Proving Temple's hypothesis for ¹Σ⁺, ³Σ⁺ and ³Π in He₃H⁵⁺ (line with spacings R, 3R/2 and R, R = 1.25 bohr)

Two electrons move in the continuum around fixed nuclei: He(1), He(2), He(3) and H lie on a line in that order, with spacings R, 3R/2 and R, where R = 1.25. In atomic units Ĥ = h₁ + h₂ + 1/r₁₂, with h = −∇²/2 − 2/r_He(1) − 2/r_He(2) − 2/r_He(3) − 1/r_H. Energies omit the nuclear repulsion, 2/1.25 + 4/1.25 + 4/1.875 + 2/3.125 + 4/3.125 + 2/4.375 ≈ 9.310. The point group is C∞v, of whose rotations about the z axis only multiples of 45° are used to sort the states. In each of the sectors ¹Σ⁺ (totally symmetric), ³Σ⁺ and ³Π (transforming like x), the levels are E₀ ≤ E₁ ≤ …, with each multiplet counted once. How much repulsion must a bound on E₁ keep for Temple's inequality to bound E₀?

Bounds are rounded outwards (lower ones and ρ down, upper ones up). Gaps and widths come from the printed numbers, and the gaps are rounded up.

For a normalized ψ of K symmetrized correlated Gaussians, λ = ⟨Ĥ⟩ is an upper bound and r = (Ĥ − λ)ψ is the residual. If λ < ρ ≤ E₁, then (Ĥ − E₀)(Ĥ − ρ) ≥ 0, which gives Temple's E₀ ≥ λ − ‖r‖²/(ρ − λ). Even with half its kinetic energy, h is certified to stay above −8.1. So with T the electrons' kinetic energy and any s > 0, Ĥ + c ≥ (T + s)/2 for c = 16.2 + s/2. Dividing the product by Ĥ + c discounts the residual's short wavelengths, and gives the weighted bound E₀ ≥ λ − μ(ρ + c)/(ρ − λ) for a certified μ ≥ 2⟨r|(T + s)⁻¹|r⟩. Both norms are rounded up far enough to cover the rounding of λ.

The states of h below −1.64 are counted by the eigenvalues above 1 of its Birman–Schwinger kernel. Expanding that in 1540 Sturmians, with a bound on the rest, shows that eigenvalue number 16 is at most 0.966, so there are only 15: 7×σ + 3×π + δ. Gaussian orbitals |i⟩ approximate those, and 2×π + 3×σ more, marked °, allow for correlation. Bounds on their residuals prove h ≥ Σ eᵢ|i⟩⟨i| − 1.64(1 − P), where P projects on all 22. These are the main ones used below, with their radius about the centre of charge, their mean inverse distance from each kind of centre (which shows where they sit) and their e:

orbital | √⟨r²⟩ | ⟨1/r_He(1)⟩ | ⟨1/r_He(2)⟩ | ⟨1/r_He(3)⟩ | ⟨1/r_H⟩ | e
1σ | 1.28 | 1.16 | 1.77 | 0.53 | 0.31 | −5.152
2σ | 1.53 | 0.52 | 0.59 | 1.86 | 0.74 | −4.490
3σ | 1.76 | 1.56 | 1.19 | 0.59 | 0.36 | −3.840
1π | 1.74 | 0.57 | 0.75 | 0.52 | 0.34 | −2.758
4σ | 2.3 | 0.38 | 0.58 | 0.79 | 1.13 | −2.621
5σ | 2.3 | 0.43 | 0.59 | 0.62 | 0.42 | −2.299
2π | 2.2 | 0.48 | 0.52 | 0.62 | 0.47 | −2.263
7σ | 3.0 | 0.61 | 0.55 | 0.39 | 0.34 | −1.799
3π | 2.8 | 0.46 | 0.48 | 0.43 | 0.40 | −1.698
4π° | 2.0 | 0.55 | 0.81 | 0.57 | 0.36 | −1.459
8σ° | 2.2 | 0.62 | 1.31 | 0.83 | 0.45 | −1.374
5π° | 2.4 | 0.51 | 0.57 | 0.72 | 0.43 | −1.160

Without repulsion a configuration has its bare energy, the sum of its e. A state with an electron outside P is only known to lie above −5.152 − 1.64 = −6.792, a ceiling on every bound from these orbitals. Bazley's projection restores part of the repulsion: by Cauchy–Schwarz, 1/r₁₂ is at least the operator that is (Q r₁₂ Q)⁻¹ on a set Q of configurations and 0 elsewhere, so that replacement lowers every level. A bound is set either by an eigenvalue of the matrix inside Q or by something left outside. Q starts from the lowest two configurations. Each later step adds the lowest one outside if that holds the bound down, and otherwise the one that gains most at that step. The first few give a certificate: with their bare energies D on a diagonal and a rounded matrix M ≥ Q r₁₂ Q, completing squares in D + M⁻¹ − x leaves as many negative ones as there are eigenvalues below x. That is done with the exact M⁻¹ and shown rounded, without terms under 0.0005, and rounding M and x can leave it a little below the table's row for the same configurations. The conclusions use each table's last row, and not these short certificates. Each table also shows how far below λ the two bounds on E₀ fall with that ρ, rounded up.

¹Σ⁺ has 10·11/2 (σ⊗σ) + 5·6/2 (π⊗π) + 1·2/2 (δ⊗δ) = 71 configurations. With K = 256 (49 s), λ = −9.354673, ‖r‖² = 0.294, s = 2, c = 17.2 and μ = 3.16×10⁻⁵.

added to Q | its bare energy | ρ set by | ρ | ρ − λ | Temple gap | weighted gap
nothing |  | 1σ 2σ | −9.642 | −0.287327 | no bound | no bound
(1σ)² | −5.152 − 5.152 = −10.304 | Q's matrix | −9.459 | −0.104327 | no bound | no bound
1σ 2σ | −5.152 − 4.490 = −9.642 | Q's matrix | −9.097 | 0.257673 | 1.15 | 0.000994
1σ 4σ | −5.152 − 2.621 = −7.773 | Q's matrix | −9.080 | 0.274673 | 1.08 | 0.000935
(3σ)² | −3.840 − 3.840 = −7.680 | Q's matrix | −9.067 | 0.287673 | 1.03 | 0.000894
1σ 8σ° | −5.152 − 1.374 = −6.526 | Q's matrix | −9.061 | 0.293673 | 1.01 | 0.000876
1σ 5σ | −5.152 − 2.299 = −7.451 | Q's matrix | −9.056 | 0.298673 | 0.985 | 0.000862
all 71 |  | Q's matrix | −9.030 | 0.324673 | 0.906 | 0.000796

In this order it takes two configurations to lift ρ above λ. For the first three, with x = −9.082:

rows of M | rows of M⁻¹, to four decimals | diagonal of D + M⁻¹ − x
1.185  −0.271  −0.120 | 0.8783  0.1266  0.0536 | −0.3437
−0.271  2.043  −0.384 | 0.1266  0.5203  0.0748 | −0.0397
−0.120  −0.384  2.873 | 0.0536  0.0748  0.3603 | 1.6693

The quadratic form is about 1.669(v₃ + 0.032v₁ + 0.045v₂)² − 0.345(v₁ − 0.359v₂)² + 0.0016v₂². Outside Q nothing is below 1σ 3σ at −8.992, so E₁ ≥ −9.082, against the table's −9.080.

³Σ⁺ has 10·9/2 (σ⊗σ) + 5·4/2 (π⊗π) = 55 configurations. With K = 256 (52 s), λ = −9.184761, ‖r‖² = 0.220, s = 2, c = 17.2 and μ = 1.51×10⁻⁵.

added to Q | its bare energy | ρ set by | ρ | ρ − λ | Temple gap | weighted gap
nothing |  | 1σ 3σ | −8.992 | 0.192761 | 1.15 | 0.000643
1σ 2σ | −5.152 − 4.490 = −9.642 | 1σ 3σ | −8.992 | 0.192761 | 1.15 | 0.000643
1σ 3σ | −5.152 − 3.840 = −8.992 | Q's matrix | −8.394 | 0.790761 | 0.279 | 0.000169
1σ 7σ | −5.152 − 1.799 = −6.951 | Q's matrix | −8.390 | 0.794761 | 0.277 | 0.000168
1σ 4σ | −5.152 − 2.621 = −7.773 | Q's matrix | −8.386 | 0.798761 | 0.276 | 0.000167
3σ 7σ | −3.840 − 1.799 = −5.639 | Q's matrix | −8.383 | 0.801761 | 0.275 | 0.000167
2σ 4σ | −4.490 − 2.621 = −7.111 | Q's matrix | −8.380 | 0.804761 | 0.274 | 0.000166
all 55 |  | Q's matrix | −8.359 | 0.825761 | 0.267 | 0.000162

Dropping the repulsion already gives ρ > λ. For the first three, with x = −8.391:

rows of M | rows of M⁻¹, to four decimals | diagonal of D + M⁻¹ − x
2.379  −0.178  −0.075 | 0.4243  0.0464  0.0156 | −0.8267
−0.178  1.693  −0.192 | 0.0464  0.6007  0.0456 | −0.0003
−0.075  −0.192  2.606 | 0.0156  0.0456  0.3875 | 1.8275

The quadratic form is about 1.828(v₃ + 0.009v₁ + 0.025v₂)² − 0.827(v₁ − 0.056v₂)² + 0.0011v₂². Outside Q nothing is below 2σ 3σ at −8.330, so E₁ ≥ −8.391, against the table's −8.390.

³Π has 10·5 (σ⊗π) + 5·1 (π⊗δ) = 55 configurations. With K = 256 (83 s), λ = −7.34128, ‖r‖² = 0.147, s = 5, c = 18.7 and μ = 6.64×10⁻⁵. This ψ also reaches ³Φ, which Bazley's bound puts above −6.792.

added to Q | its bare energy | ρ set by | ρ | ρ − λ | Temple gap | weighted gap
nothing |  | 1σ 2π | −7.415 | −0.07372 | no bound | no bound
1σ 1π | −5.152 − 2.758 = −7.910 | Q's matrix | −7.392 | −0.05072 | no bound | no bound
1σ 2π | −5.152 − 2.263 = −7.415 | 2σ 1π | −7.248 | 0.09328 | 1.58 | 0.00816
2σ 1π | −4.490 − 2.758 = −7.248 | Q's matrix | −6.994 | 0.34728 | 0.424 | 0.00224
1σ 5π° | −5.152 − 1.160 = −6.312 | Q's matrix | −6.983 | 0.35828 | 0.411 | 0.00218
2σ 3π | −4.490 − 1.698 = −6.188 | Q's matrix | −6.980 | 0.36128 | 0.407 | 0.00216
1σ 4π° | −5.152 − 1.459 = −6.611 | Q's matrix | −6.977 | 0.36428 | 0.404 | 0.00214
all 55 |  | Q's matrix | −6.968 | 0.37328 | 0.394 | 0.00209

In this order it takes two configurations to lift ρ above λ. For the first three, with x = −6.995:

rows of M | rows of M⁻¹, to four decimals | diagonal of D + M⁻¹ − x
1.931  −0.310  −0.058 | 0.5293  0.0677  0.0180 | −0.3857
−0.310  2.467  −0.167 | 0.0677  0.4160  0.0314 | −0.0040
−0.058  −0.167  2.338 | 0.0180  0.0314  0.4304 | 0.1774

The quadratic form is about −0.386(v₁ − 0.176v₂ − 0.047v₃)² + 0.178(v₃ + 0.194v₂)² + 0.0012v₂². Outside Q nothing is below 1σ 3π at −6.850, so E₁ ≥ −6.995, against the table's −6.994.

Below, E₀ is enclosed by λ and the smallest gap. Separate Ritz calculations bound E₁ from above. The width of E₀'s enclosure is given relative to the ionization energy (the ion's ground energy, from a separate trial function, less this level's upper bound: −5.150 + 9.354 = 4.204 for ¹Σ⁺, −5.150 + 9.184 = 4.034 for ³Σ⁺, −5.150 + 7.341 = 2.191 for ³Π).

sector | leading configurations of E₀ → E₁ (uncertified) | E₀ | width | E₁ | E₁ − E₀
¹Σ⁺ | (1σ)² (70%) → 1σ 2σ (69%) | [−9.355469, −9.354673] | 0.019% | [−9.03, −8.980] | [0.324, 0.376]
³Σ⁺ | 1σ 2σ (98%) → 1σ 3σ (97%) | [−9.184923, −9.184761] | 0.0040% | [−8.359, −8.324] | [0.825, 0.861]
³Π | 1σ 1π (93%) → 1σ 2π (88%) | [−7.34337, −7.34128] | 0.095% | [−6.968, −6.940] | [0.373, 0.404]

The second Ritz value of ψ's Gaussians, −6.937 in ³Π, is above E₁ and would be a false ρ. The lowest triplet is ³Σ⁺, as the same methods give ³Π ≥ −7.34337 and at least −6.792 in every other sector.